Grand potential of free fermions on the kagome lattice with second neighbours at T = 1

The infinite kagome lattice with second neighbours has sites A, B and C in each cell (r₁,r₂). The bonds are A–B, A–B(−1,0), A–B(0,−1), A–B(−1,1), A–C, A–C(−1,0), A–C(0,−1), A–C(1,−1), B–C, B–C(1,0), B–C(0,−1), B–C(1,−1) and their translates, where a bare letter means cell 0. Spinless fermions hop with the one-particle matrix h, whose elements are −1 on every bond, with site energies 1 on A and −1 on B, C measured from the chemical potential. With Boltzmann's constant 1, bound W = −1/6 − T ln 2 − Ω, where Ω is the grand potential per site.

Bounds are rounded outwards (lower ones down, upper ones up), and the gaps between them come from the printed numbers.

Over h's eigenvalues ε, Ω = ⟨ε⟩/2 − T⟨ln 2cosh(ε/2T)⟩. So W is the mean of g(x) = ln cosh((1/2)√x) over the spectrum of x = h². As a sum of T ln(1 + x/ν²) over Matsubara frequencies ν, g has derivatives of alternating sign. The largest absolute row sum of h is 9, so x ≤ 81.

Summing the squares in a row of hᵏ gives the diagonal of h²ᵏ.
At A, h²: 9×1² = 9; h⁴: 9² + 2×4² + 8×3² + 4×2² + 16×1² = 217; h⁶: 4×31² + 4×26² + 8×12² + 11² + 4×9² + 6×8² + 8×6² + 2×4² + 4×3² + 6×2² + 20×1² = 8929.
At B and C, h²: 9×1² = 9; h⁴: 9² + 2×5² + 4×4² + 6×3² + 2×2² + 16×1² = 273; h⁶: 37² + 2×33² + 2×31² + 2×28² + 2×26² + 2×20² + 2×19² + 2×17² + 8×12² + 4×8² + 2×7² + 8×6² + 2×5² + 2×4² + 6×2² + 20×1² = 12409.

For k = 0, 1, …, the moments mₖ = ⟨xᵏ⟩ begin 1, 9, 763/3, 11249, 1768139/3, 99984067/3, 5901022939/3, 358167673891/3. The means of (81 − x)xᵏ begin 72, 1424/3, 9352, 965368/3, 43235192/3, 2197686488/3.

A Gauss, Radau or Lobatto rule replaces the spectrum by a few weighted nodes with the same moments up to order K, fixing none, one or both ends of x's range as nodes. The others are the roots of a polynomial that is orthogonal under the weight which vanishes at those ends. The rule integrates a Hermite interpolant of g, whose remainder has one sign, so rules with a node at 0 give lower bounds and the others upper bounds.
K = 1: Lobatto gives (8/9) g(0) + (1/9) g(81), so W ≥ 0.422.
   Gauss gives g(9), so W ≤ 0.856.
K = 2: Radau gives (520/763) g(0) + (243/763) g(763/27), so W ≥ 0.627.
   Radau gives 0.96765 g(178/27) + (65/2009) g(81) ≈ 0.6431 + 0.1232, so W ≤ 0.767.
K = 3: Lobatto gives 0.5915 g(0) + 0.3930 g(3507/178) + 0.01551 g(81) ≈ 0 + 0.604 + 0.059, so W ≥ 0.663.
   Gauss, from the roots of 39x² − 2016x + 8225, gives 0.8940 g(4.466) + 0.1060 g(47.23) ≈ 0.427 + 0.291, so W ≤ 0.718.
K = 4: Radau, from the roots of 41125x² − 2748849x + 26278756, gives 0.4566 g(0) + 0.4812 g(11.56) + 0.06218 g(55.28) ≈ 0 + 0.500 + 0.188, so W ≥ 0.688.
   Radau, from the roots of 63005x² − 2633871x + 9180389, gives 0.8578 g(3.838) + 0.1350 g(37.97) + 0.007169 g(81) ≈ 0.359 + 0.323 + 0.027, so W ≤ 0.709.

Gaps are relative to the last row's midpoint, W ≈ 0.697, and some odd K are skipped.
K | W ≥ | W ≤ | gap/W
5 | 0.6925 | 0.7011 | 1.2%
6 | 0.6959 | 0.6995 | 0.52%
7 | 0.6965 | 0.6982 | 0.24%
8 | 0.69719 | 0.69786 | 0.096%
10 | 0.69743 | 0.69757 | 0.020%
12 | 0.697476 | 0.697502 | 0.0037%
14 | 0.6974860 | 0.6974911 | 0.00073%
16 | 0.6974878 | 0.6974890 | 0.00017%
17 | 0.69748804 | 0.69748853 | 7.0×10⁻⁵%
These rules and 20 exact moments took 0.2 s. The high-temperature series begins with about 1.125 − 1.325 + 3.906 − 15.53 ≈ −11.82, with growing terms. At K = 8, knowing only x ≤ 162 gives W ≤ 0.69800, and having no ceiling W ≤ 0.69813, which multiply the gap by 1.2 and 1.4.

Now reverse the hopping's sign on the B–C(0,−1) bonds.
At A, h²: 9×1² = 9; h⁴: 9² + 2×4² + 6×3² + 2×2² + 18×1² = 193; h⁶: 2×27² + 2×25² + 2×24² + 2×22² + 4×10² + 6×6² + 10×4² + 5×3² + 4×2² + 24×1² = 5689.
At B and C, h²: 9×1² = 9; h⁴: 9² + 2×5² + 4² + 3×3² + 3×2² + 19×1² = 205; h⁶: 29² + 27² + 25² + 2×24² + 2×23² + 22² + 2×13² + 4×10² + 3×8² + 2×7² + 5×6² + 6×4² + 4×3² + 7×2² + 20×1² = 6277.
The moments become 1, 9, 201, 6081, 215193, 24931267/3, …, first differing at m₂. With the same K for both models, it takes K = 4 to prove that this lowers Ω, by W ≥ 0.711 against the old bound, W ≤ 0.709.